A donor with mass ratio 5 in a magnetic field of 4: a lower bound from the local energy, built term by term

An electron moves at distance r from a charge 1 fixed at the origin, and at distance ρ from the z axis. Its mass is 5 along z and 1 across, so throughout, the z terms of ∇² and of products of gradients are divided by 5. A magnetic field of strength 4 is parallel to z. In the symmetric gauge, and with spin left out, it adds 4²/8 times the squared distance from the axis. E is the lowest level with angular momentum 0 about the z axis. In the crystal's effective atomic units
  H = −∇²/2 + V, with V = 2ρ² − 1/r.
A large variational calculation gives E ≈ 0.19523 (computed), and the continuum starts at 2. The task is to prove a lower bound without a basis set.

The configurations are 0 ≤ ρ ≤ r. The lowest state is unique and has no nodes, so it is a function of r and ρ. With Δ = ∇²,
  |∇r|² = 1/5 + 4ρ²/(5r²), |∇ρ|² = 1, ∇r·∇ρ = ρ/r, Δr = 2/r − 4ρ²/(5r³), Δρ = 1/ρ.

The local energy of φ = exp(−S) is
  W = Hφ/φ = V + ΔS/2 − |∇S|²/2.
For any state ψ of this form, integration by parts gives ⟨ψ|H − W|ψ⟩ = ∫|∇ψ − ψ∇φ/φ|²/2 ≥ 0, so E ≥ inf W (Barta's inequality). Here S must be finite inside the region. It may have cusps, but no kink across a surface, which would add a delta function to W. W is concave in the coefficients of S, so optimizing them is a convex problem with one constraint for each configuration, and only a few constraints are active. Adding a multiple of f to S changes W at the rate Δf/2 − ∇S·∇f. It can raise the best bound by at most its coefficient times the sum of these rates, weighted by the active constraints' Lagrange multipliers. Limits are for ε → 0⁺. Where W diverges, the constraint is that its leading coefficient is not negative, and the rates are those of that coefficient. The rates use the printed coefficients. Multipliers and optimized values are only computed. The multipliers add up to 1, apart from those where W diverges, and negligible ones are left out. “Proved” means that W ≥ the bound, with its denominators cleared, was verified rigorously for all configurations by Bernstein subdivision. Proved bounds are rounded down, and the gaps and their percentages come from the bounds and E as printed.

Start with S = αr, for which
  W = (α − 1)/r − 2αρ²/(5r³) − α²/10 − 2α²ρ²/(5r²) + 2ρ².
With α = 2, E ≥ −1.19 is proved, which leaves a gap of 1.4 to the computed E.
At the optimum, the active constraint is:
  (1) r = 0.32, ρ = 0.32 (perpendicular to the axis): multiplier 1
Constraint (1) lies on r = ρ, where
  W = (3α − 5)/(5ρ) − α²/2 + 2ρ².

Each new term comes from a scan of simple ones, with constants sized from the variational wave function. Every candidate in turn is added, with all the coefficients roughly optimized, and one is picked by how much of the gap it closes, with a penalty for a long Δf. The other candidates shown are sampled afterwards, favouring those that gain, but leaving out any that beat it or nearly tie. Pairs of the candidates shown are tried too, though some may be skipped. A pair is kept only if it looks clearly better than those tried that include the term picked and have no tiny coefficient. The search also tries dropping a term that it added earlier, or changing any constant in it. These tries are reported only when they are adopted.

Round 1. About 60 candidates are tried for a term βf, including these:
  f = r²/(1 + r²), Δf = 2(11 + 7r² − 16ρ²)/(5(1 + r²)³).
  f = r/(0.3 + ρ²), Δf = 2/(r(0.3 + ρ²)) − 4ρ²/(5r³(0.3 + ρ²)) − 4r/(0.3 + ρ²)² − 4ρ²/(r(0.3 + ρ²)²) + 8rρ²/(0.3 + ρ²)³. It makes ε²W → −80000β²/14641 at r = 1/ε + 0.5, ρ = 0.5, so β = 0.
  f = ρ⁴/(r³(2 + r)), Δf = 16ρ²/(r³(2 + r)) − 138ρ⁴/(5r⁵(2 + r)) + 12ρ⁶/(r⁷(2 + r)) − 44ρ⁴/(5r⁴(2 + r)²) + 28ρ⁶/(5r⁶(2 + r)²) + 2ρ⁴/(5r³(2 + r)³) + 8ρ⁶/(5r⁵(2 + r)³).
  f = ρ³/r, Δf = 9ρ/r − 38ρ³/(5r³) + 12ρ⁵/(5r⁵).
  f = ρ⁴/(0.2 + r)², Δf = 16ρ²/(0.2 + r)² − 20ρ⁴/(r(0.2 + r)³) + 8ρ⁶/(5r³(0.2 + r)³) + 24ρ⁶/(5r²(0.2 + r)⁴) + 6ρ⁴/(5(0.2 + r)⁴).
  f = ρ²/(2 + r), Δf = 4/(2 + r) − 6ρ²/(r(2 + r)²) + 4ρ⁴/(5r³(2 + r)²) + 8ρ⁴/(5r²(2 + r)³) + 2ρ²/(5(2 + r)³).
  f = ρ²/(0.5 + r)², Δf = 4/(0.5 + r)² − 12ρ²/(r(0.5 + r)³) + 8ρ⁴/(5r³(0.5 + r)³) + 24ρ⁴/(5r²(0.5 + r)⁴) + 6ρ²/(5(0.5 + r)⁴).
With all the coefficients optimized again:
  f | rate at (1) | best β | bound
  r²/(1 + r²) | 0.45 | 0.36 | −1.01
  ρ⁴/(r³(2 + r)) | −0.75 | −1.1 | −0.47
  ρ³/r | 0.62 | 0.45 | −0.89
  ρ⁴/(0.2 + r)² | 0.64 | 0.60 | −0.78
  ρ²/(2 + r) | 0.20 | 1.0 | −0.96
  ρ²/(0.5 + r)² | −0.52 | −1.1 | −0.70
Keep ρ⁴/(r³(2 + r)), so that S = αr + βρ⁴/(r³(2 + r)).
With β = −1.1 and α = 2.2, E ≥ −0.51 is proved, which leaves a gap of 0.71.
At the optimum, the active constraints are:
  (1) r = 0.44, ρ = 0.44 (perpendicular to the axis): multiplier 0.54
  (2) r = 1/ε, ρ = 0 (far away, along the axis): W → −α²/10, multiplier 0.46
  (3) r = 1.4ε, ρ = ε (at the origin, at 46° to the axis): the coefficient of 1/ε in W, multiplier 0.76

Round 2. About 60 candidates are tried for a term γf, including these:
  f = ρ³/r.
  f = ρ⁴/(2 + r)⁴, Δf = 16ρ²/(2 + r)⁴ − 40ρ⁴/(r(2 + r)⁵) + 16ρ⁶/(5r³(2 + r)⁵) + 16ρ⁶/(r²(2 + r)⁶) + 4ρ⁴/(2 + r)⁶.
  f = r²/(0.2 + r²), Δf = 2(11 + 35r² − 80ρ²)/(1 + 5r²)³.
  f = ρ³/(2 + r)², Δf = 9ρ/(2 + r)² − 16ρ³/(r(2 + r)³) + 8ρ⁵/(5r³(2 + r)³) + 24ρ⁵/(5r²(2 + r)⁴) + 6ρ³/(5(2 + r)⁴).
  f = ρ³/(0.5 + r)², Δf = 9ρ/(0.5 + r)² − 16ρ³/(r(0.5 + r)³) + 8ρ⁵/(5r³(0.5 + r)³) + 24ρ⁵/(5r²(0.5 + r)⁴) + 6ρ³/(5(0.5 + r)⁴).
With all the coefficients optimized again:
  f | rates at (1), (2), (3) | weighted sum | best γ | bound
  ρ³/r | 0.29, 0, 0 | 0.16 | 0.12 | −0.46
  ρ⁴/(2 + r)⁴ | 0.013, 0, 0 | 0.0070 | 30 | −0.35
  r²/(0.2 + r²) | −1.8, 0, 0 | −0.97 | −0.055 | −0.46
  ρ³/(2 + r)² | 0.087, 0, 0 | 0.047 | 3.3 | −0.33
  ρ³/(0.5 + r)² | 0.062, 0, 0 | 0.033 | no gain (meaning under about 1% of what is left to gain)
Keep ρ³/(2 + r)², so that S = αr + βρ⁴/(r³(2 + r)) + γρ³/(2 + r)².
With γ = 3, β = −0.7 and α = 1.84, E ≥ −0.35 is proved, which leaves a gap of 0.55.
At the optimum, the active constraints are:
  (1) r = 1/ε, ρ = 0 (far away, along the axis): W → −α²/10, multiplier 0.635
  (2) r = 0.63, ρ = 0.63 (perpendicular to the axis): multiplier 0.27
  (3) r = 0.144, ρ = 0.144 (perpendicular to the axis): multiplier 0.09
  (4) r = 0.013, ρ = 0.01 (at 50° to the axis): multiplier 0.005

Round 3. About 55 candidates are tried for a term δf, including these:
  f = ρ⁴/(0.2 + r²), Δf = 16ρ²/(0.2 + r²) − 102ρ⁴/(5(0.2 + r²)²) + 8r²ρ⁴/(5(0.2 + r²)³) + 32ρ⁶/(5(0.2 + r²)³).
  f = ρ³/(2 + r), Δf = 9ρ/(2 + r) − 8ρ³/(r(2 + r)²) + 4ρ⁵/(5r³(2 + r)²) + 8ρ⁵/(5r²(2 + r)³) + 2ρ³/(5(2 + r)³).
  f = ρ⁴/(0.2 + r)².
  f = ρ⁶/r⁵, Δf = 36ρ⁴/r⁵ − 64ρ⁶/r⁷ + 28ρ⁸/r⁹.
  f = ln(0.5 + r), Δf = 2/(r(0.5 + r)) − 4ρ²/(5r³(0.5 + r)) − 1/(5(0.5 + r)²) − 4ρ²/(5r²(0.5 + r)²).
With all the coefficients optimized again:
  f | rates at (1), (2), (3), (4) | weighted sum | best δ | bound
  ρ⁴/(0.2 + r²) | 0, −0.33, 0.58, 0.0040 | −0.037 | −0.22 | −0.32
  ρ³/(2 + r) | 0, 0.022, 0.24, 0.022 | 0.028 | no gain
  ρ⁴/(0.2 + r)² | 0, −0.28, 0.69, 0.017 | −0.013 | no gain
  ρ⁶/r⁵ | 0, −2.1, −1.6, 110 | −0.16 | −0.10 | −0.32
  ln(0.5 + r) | 0, −1.4, 2.8, 110 | 0.42 | 0.27 | −0.28
Keep ln(0.5 + r), so that S = αr + βρ⁴/(r³(2 + r)) + γρ³/(2 + r)² + δ ln(0.5 + r).
With δ = 0.3, γ = 4, β = −0.93 and α = 1.54, E ≥ −0.3 is proved, which leaves a gap of 0.50.
At the optimum, the active constraints are:
  (1) r = 0.67, ρ = 0.67 (perpendicular to the axis): multiplier 0.63
  (2) r = 0.31, ρ = 0.31 (perpendicular to the axis): multiplier 0.19
  (3) r = 0.15, ρ = 0.114 (at 49° to the axis): multiplier 0.18

Round 4. About 55 candidates are tried for a term ηf, including these:
  f = ρ⁶/r⁵.
  f = ρ²/(2 + ρ), Δf = 4/(2 + ρ) − 5ρ/(2 + ρ)² + 2ρ²/(2 + ρ)³.
  f = ln(0.1 + r² − ρ²), Δf = 2/(5(0.1 + r² − ρ²)) − 4r²/(5(0.1 + r² − ρ²)²) + 4ρ²/(5(0.1 + r² − ρ²)²).
  f = ρ⁴/(0.2 + r)².
  f = ρ⁴/(0.5 + r)³, Δf = 16ρ²/(0.5 + r)³ − 30ρ⁴/(r(0.5 + r)⁴) + 12ρ⁶/(5r³(0.5 + r)⁴) + 48ρ⁶/(5r²(0.5 + r)⁵) + 12ρ⁴/(5(0.5 + r)⁵).
With all the coefficients optimized again:
  f | rates at (1), (2), (3) | weighted sum | best η | bound
  ρ⁶/r⁵ | −2.16, −1.76, 8.62 | −0.14 | no gain
  ρ²/(2 + ρ) | −0.41, 0.29, 0.76 | −0.066 | no gain
  ln(0.1 + r² − ρ²) | 2, 2, 0.94 | 1.8 | 0.21 | −0.13
  ρ⁴/(0.2 + r)² | −0.52, 0.74, 0.57 | −0.084 | −1.0 | −0.24
  ρ⁴/(0.5 + r)³ | −0.35, 0.37, 0.27 | −0.10 | −0.60 | −0.25
Keep ln(0.1 + r² − ρ²), so that S = αr + βρ⁴/(r³(2 + r)) + γρ³/(2 + r)² + δ ln(0.5 + r) + η ln(0.1 + r² − ρ²).
With η = 0.2, δ = 0.6, γ = 5, β = −0.8 and α = 1.14, E ≥ −0.14 is proved, which leaves a gap of 0.34.
At the optimum, the active constraints are:
  (1) r = 5.5, ρ = 0 (along the axis): multiplier 0.79
  (2) r = 0.33, ρ = 0.25 (at 49° to the axis): multiplier 0.08
  (3) r = 0.23, ρ = 0.23 (perpendicular to the axis): multiplier 0.07
  (4) r = 1.01, ρ = 0.98 (at 76° to the axis): multiplier 0.06
Constraint (1) lies on ρ = 0, where
  W = (α − 1)/r + η/(5(0.1 + r²)) − 2ηr²/(5(0.1 + r²)²) + δ/(r(0.5 + r)) − δ/(10(0.5 + r)²) − (α + 2ηr/(0.1 + r²) + δ/(0.5 + r))²/10.

Round 5. About 55 candidates are tried for a term ζf, including these:
  f = ρ⁴/(r³(0.5 + r)), Δf = 16ρ²/(r³(0.5 + r)) − 138ρ⁴/(5r⁵(0.5 + r)) + 12ρ⁶/(r⁷(0.5 + r)) − 44ρ⁴/(5r⁴(0.5 + r)²) + 28ρ⁶/(5r⁶(0.5 + r)²) + 2ρ⁴/(5r³(0.5 + r)³) + 8ρ⁶/(5r⁵(0.5 + r)³).
  f = ρ²/(0.5 + r), Δf = 4/(0.5 + r) − 6ρ²/(r(0.5 + r)²) + 4ρ⁴/(5r³(0.5 + r)²) + 8ρ⁴/(5r²(0.5 + r)³) + 2ρ²/(5(0.5 + r)³).
  f = ln(0.2 + r), Δf = 2/(r(0.2 + r)) − 4ρ²/(5r³(0.2 + r)) − 1/(5(0.2 + r)²) − 4ρ²/(5r²(0.2 + r)²).
  f = ln(2 + ρ), Δf = 1/(ρ(2 + ρ)) − 1/(2 + ρ)². It makes εW → ζ/4 at r = 0.5 + ε, ρ = ε, so ζ ≥ 0.
  f = ρ², Δf = 4.
Two more from the sample are left out, because their weighted sums of rates are unreliable.
With all the coefficients optimized again:
  f | rates at (1), (2), (3), (4) | weighted sum | best ζ | bound
  ρ⁴/(r³(0.5 + r)) | 0, 2.1, −2.9, −0.96 | −0.093 | −0.24 | −0.12
  ρ²/(0.5 + r) | 0.33, 1.1, 0.80, −1.7 | 0.30 | 0.35 | −0.09
  ln(0.2 + r) | −0.017, 0.95, −0.80, −1.9 | −0.11 | −0.24 | −0.12
  ln(2 + ρ) | +∞, 0.24, 0.072, −0.74 | +∞ | 0.10 | −0.07
  ρ² | 2, 1.4, 1.2, −3.0 | 1.6 | 0.095 | −0.06
Keep ρ², so that S = αr + βρ⁴/(r³(2 + r)) + γρ³/(2 + r)² + δ ln(0.5 + r) + η ln(0.1 + r² − ρ²) + ζρ².
With ζ = 0.09, η = 0.2, δ = 0.2, γ = 3.5, β = −0.7 and α = 1.5, E ≥ −0.07 is proved, which leaves a gap of 0.27.

In all, S = 1.5r − 0.7ρ⁴/(r³(2 + r)) + 3.5ρ³/(2 + r)² + 0.2 ln(0.5 + r) + 0.2 ln(0.1 + r² − ρ²) + 0.09ρ²
gives E ≥ −0.07. The gap is 19% of the first one, and 15% of the binding energy. Optimized, all the terms give −0.06, and leaving out one that was added earlier would give:
  without ρ⁴/(r³(2 + r)): −0.37
  without ρ³/(2 + r)²: −0.09
  without ln(0.5 + r): −0.12
  without ln(0.1 + r² − ρ²): −0.28